Choosing moments to bound the energy of a C₁₂H₁₂ non-Kekulé diradical with one hexagon in the Hubbard model

The molecule is C₁₂H₁₂, with the SMILES [CH2]C(=C)c1ccc([CH2])c(C=C)c1. Its 12 carbons, numbered in that order, have one π orbital each, and the 12 bonds are 1–2–3, 4–5–6–7–8, 9–10–11, 2–4, 4–12, 7–9 and 9–12. The Hamiltonian is H = −t Σ hᵢⱼ + U Σ nᵢ↑nᵢ↓, where hᵢⱼ = Σσ (c†ᵢσ cⱼσ + h.c.) hops along a bond. Here t = 1 and U = 2, so energies are in units of t.

E₀ is the lowest energy of this finite lattice model with 12 π electrons. Which of 11 families of constraints raise a lower bound on it most cheaply?

Bounds are rounded outwards (lower ones down, upper ones up). Unless stated otherwise, gaps and percentages come from the printed numbers.

The Hückel levels are ±2.309, ±1.816, ±1.358, ±1, ±0.724 and 0 (twice), so 12 free electrons leave an open shell, with two in the two orbitals at 0, at a total of −14.41. With the interaction, the best determinant found, with Sᶻ = 1, gives E₀ ≤ −9.046, and a Lanczos vector of spin 1 over 853,776 determinants gives E₀ ≤ −9.721. Their difference, 0.675, serves as the correlation energy.

A ground state makes the matrix ⟨A†B⟩ positive semidefinite for A, B in any list of operators, and has ⟨A†(Σnᵢ − 12)⟩ = 0, so the least ⟨H⟩ under these conditions is a lower bound. The first list has 1, cᵢσ, nᵢ, nᵢ↑nᵢ↓, cᵢ↑cᵢ↓, the spins Sᵢ and their adjoints. Averaging over spin rotations, particle–hole conjugation and the symmetry (1↔3) leaves 265 unknown moments, and the bound is −14.415, which up to rounding is no better than dropping the interaction. No state has the optimal moments found. They make atom 2 empty, single and double with probabilities p₀ = 0.000, p₁ = 1.000 and p₂ = 0.000, for which Cauchy–Schwarz limits √(⟨h₁₂⟩² + ⟨h₂₃⟩² + ⟨h₂₄⟩²) to √(8p₁)(√p₀ + √p₂) = 0.00, yet they have √(1.304² + 1.304² + 0.740²) = 1.99.

At atom 2 the equations of motion are
  [c₂↑, H] = −c₁↑ − c₃↑ − c₄↑ + 2n₂↓c₂↑,
  [n₂↓c₂↑, H] = 2n₂↓c₂↑ − (n₂↓c₁↑ − S⁻₂c₁↓ + c†₁↓c₂↑c₂↓) − (n₂↓c₃↑ − S⁻₂c₃↓ + c†₃↓c₂↑c₂↓) − (n₂↓c₄↑ − S⁻₂c₄↓ + c†₄↓c₂↑c₂↓).
They suggest some of these 11 candidates, each taken together with adjoints, spin-rotated images and i ↔ j:
- Hubbard operators: nᵢ↓cᵢ↑ on the 12 atoms
- hops: Σσ c†ᵢσ cⱼσ on the 12 bonds
- singlet pairs: cᵢ↑cⱼ↓ − cᵢ↓cⱼ↑ on the 12 bonds
- spin-dressed electrons: Sᶻᵢcⱼ↑ + S⁻ᵢcⱼ↓ on the 12 bonds
- charge-dressed electrons: nᵢcⱼ↑ on the 12 bonds
- assisted hops: Σσ (nᵢ,−σ − ½)c†ᵢσ cⱼσ on the 12 bonds
- distant spin dressings: Sᶻᵢcₖ↑ + S⁻ᵢcₖ↓ on the 16 pairs i, k two bonds apart
- distant charge dressings: nᵢcₖ↑ on the 16 pairs i, k two bonds apart
- three-site operators: the spin-½ parts of c†cc, one factor per atom, on the 16 connected triples
- two-site density matrices: ρ ⪰ 0 on the 12 bonds
- stationarity conditions: ⟨[H, A†B]⟩ = 0, true of any eigenstate, for A and B of the form cᵢ↑ or nᵢ↓cᵢ↑

Each round tries every candidate left. The table gives the share of the remaining gap that it closes, and in brackets the moments that it adds. Of those that close at least 2% and a third of the round's largest share, the best per added moment is kept. A row ends when its family is kept, and too large means over 3500 moments. We stop after six rounds. Figures for sets whose bounds aren't printed use unrounded values.

candidate | round 1 | round 2 | round 3 | round 4 | round 5 | round 6
Hubbard operators | 86% (81) | 79% (70)
hops | 42% (212) | 23% (212) | 0% (212) | 0% (212) | 0.1% (183) | 1% (168)
singlet pairs | 43% (56) | 23% (56) | 0% (56) | 0% (56) | 0% (56) | 0.2% (41)
spin-dressed electrons | 0% (208) | 47% (197) | 59% (297)
charge-dressed electrons | 57% (208) | 37% (197) | 19% (297) | 9% (461) | 8% (657)
assisted hops | 41% (628) | 24% (617) | 0% (617) | 0% (617) | 0% (617) | 0.1% (544)
distant spin dressings | 0% (316) | 13% (316) | 42% (446) | 41% (710)
distant charge dressings | 0% (316) | 3% (316) | 11% (446) | 6% (705) | 3% (1125) | 17% (1094)
three-site operators | 0% (1709) | 13% (1709) | 13% (2053) | 40% (2761) | too large | too large
two-site density matrices | 34% (11)
stationarity conditions | 0% (110) | 0% (110) | 4% (78) | 3% (78) | 1% (78) | 1% (78)

round | added | moments | largest block | seconds for the kept set | E₀ ≥ | gap/correlation energy
1 | two-site density matrices | 276 | 12 | 0.3 | −12.834 | 461%
2 | Hubbard operators | 346 | 22 | 0.4 | −10.384 | 98%
3 | spin-dressed electrons | 643 | 44 | 0.6 | −9.990 | 40%
4 | distant spin dressings | 1353 | 73 | 1.9 | −9.881 | 24%
5 | charge-dressed electrons | 2010 | 95 | 5.0 | −9.868 | 22%
6 | distant charge dressings | 3104 | 124 | 17 | −9.843 | 18%

The spin-dressed electrons work together with the two-site density matrices: they raise the bound by under 0.001 in round 1, but by 1.469 in round 2. Once the Hubbard operators are in, the gain from charge-dressed electrons falls from 1.150 to 0.126. Leaving one family out of the final set multiplies its gap by 1.00 (two-site density matrices), 3.8 (Hubbard operators), 2.1 (spin-dressed electrons), 1.72 (distant spin dressings), 1.27 (charge-dressed electrons) and 1.20 (distant charge dressings).

Here are some uncertified moments of the optima found, beside the symmetry-averaged trial state's. Some spin correlations are left out.

moment | round 1 | round 2 | round 6 | trial state
⟨n₁↑n₁↓⟩ | 0.057 | 0.075 | 0.102 | 0.105
⟨n₂↑n₂↓⟩ | 0.057 | 0.174 | 0.182 | 0.185
⟨n₄↑n₄↓⟩ | 0.052 | 0.154 | 0.179 | 0.189
⟨n₅↑n₅↓⟩ | 0.059 | 0.150 | 0.170 | 0.179
⟨n₆↑n₆↓⟩ | 0.059 | 0.139 | 0.165 | 0.174
⟨h₁₂⟩ | 1.268 | 1.222 | 1.186 | 1.202
⟨h₂₄⟩ | 0.857 | 0.756 | 0.771 | 0.728
⟨h₄₅⟩ | 1.215 | 1.077 | 1.069 | 1.097
⟨h₄,₁₂⟩ | 1.204 | 1.150 | 1.153 | 1.170
⟨h₅₆⟩ | 1.281 | 1.332 | 1.363 | 1.356
⟨S₁·S₂⟩ | – | – | −0.256 | −0.261
⟨S₂·S₄⟩ | – | – | −0.097 | −0.079
⟨S₄·S₅⟩ | – | – | −0.186 | −0.182
⟨S₄·S₁₂⟩ | – | – | −0.220 | −0.207

The mean occupations per one-electron orbital, each rounded on its own, are:

level | round 1 | round 2 | round 6 | trial state
−2.309 | 1.995 | 1.977 | 1.962 | 1.964
−1.816 | 1.988 | 1.964 | 1.952 | 1.951
−1.358 | 1.984 | 1.938 | 1.932 | 1.933
−1.000 | 1.989 | 1.894 | 1.903 | 1.906
−0.724 | 1.986 | 1.823 | 1.880 | 1.892
0.000 | 1.000 | 1.000 | 1.000 | 1.000
0.724 | 0.014 | 0.177 | 0.120 | 0.108
1.000 | 0.011 | 0.106 | 0.097 | 0.094
1.358 | 0.016 | 0.062 | 0.068 | 0.067
1.816 | 0.012 | 0.036 | 0.048 | 0.049
2.309 | 0.005 | 0.023 | 0.038 | 0.036

With the multipliers checked in interval arithmetic, the families kept give −9.843 ≤ E₀ ≤ −9.721. For other values of U, here is the bracket with the first list and Hubbard operators, and the share of it that one more family closes. Families that would need 1800 moments or more in the original model are left out.

U | 1 | 4 | 8 | 16
E₀ ≤ | −11.847 | −6.689 | −3.813 | −1.985
E₀ ≥ | −12.168 | −7.851 | −5.075 | −2.849
hops | 0% | 0% | 0% | 0%
singlet pairs | 0% | 0% | 0% | 0%
spin-dressed electrons | 62% | 54% | 54% | 57%
charge-dressed electrons | 15% | 19% | 19% | 17%
assisted hops | 0% | 0% | 0% | 0%
distant spin dressings | 52% | 29% | 20% | 11%
distant charge dressings | 18% | 5% | 2% | 0.3%
two-site density matrices | 0% | 0% | 0% | 0%
stationarity conditions | 0% | 0% | 0% | 0%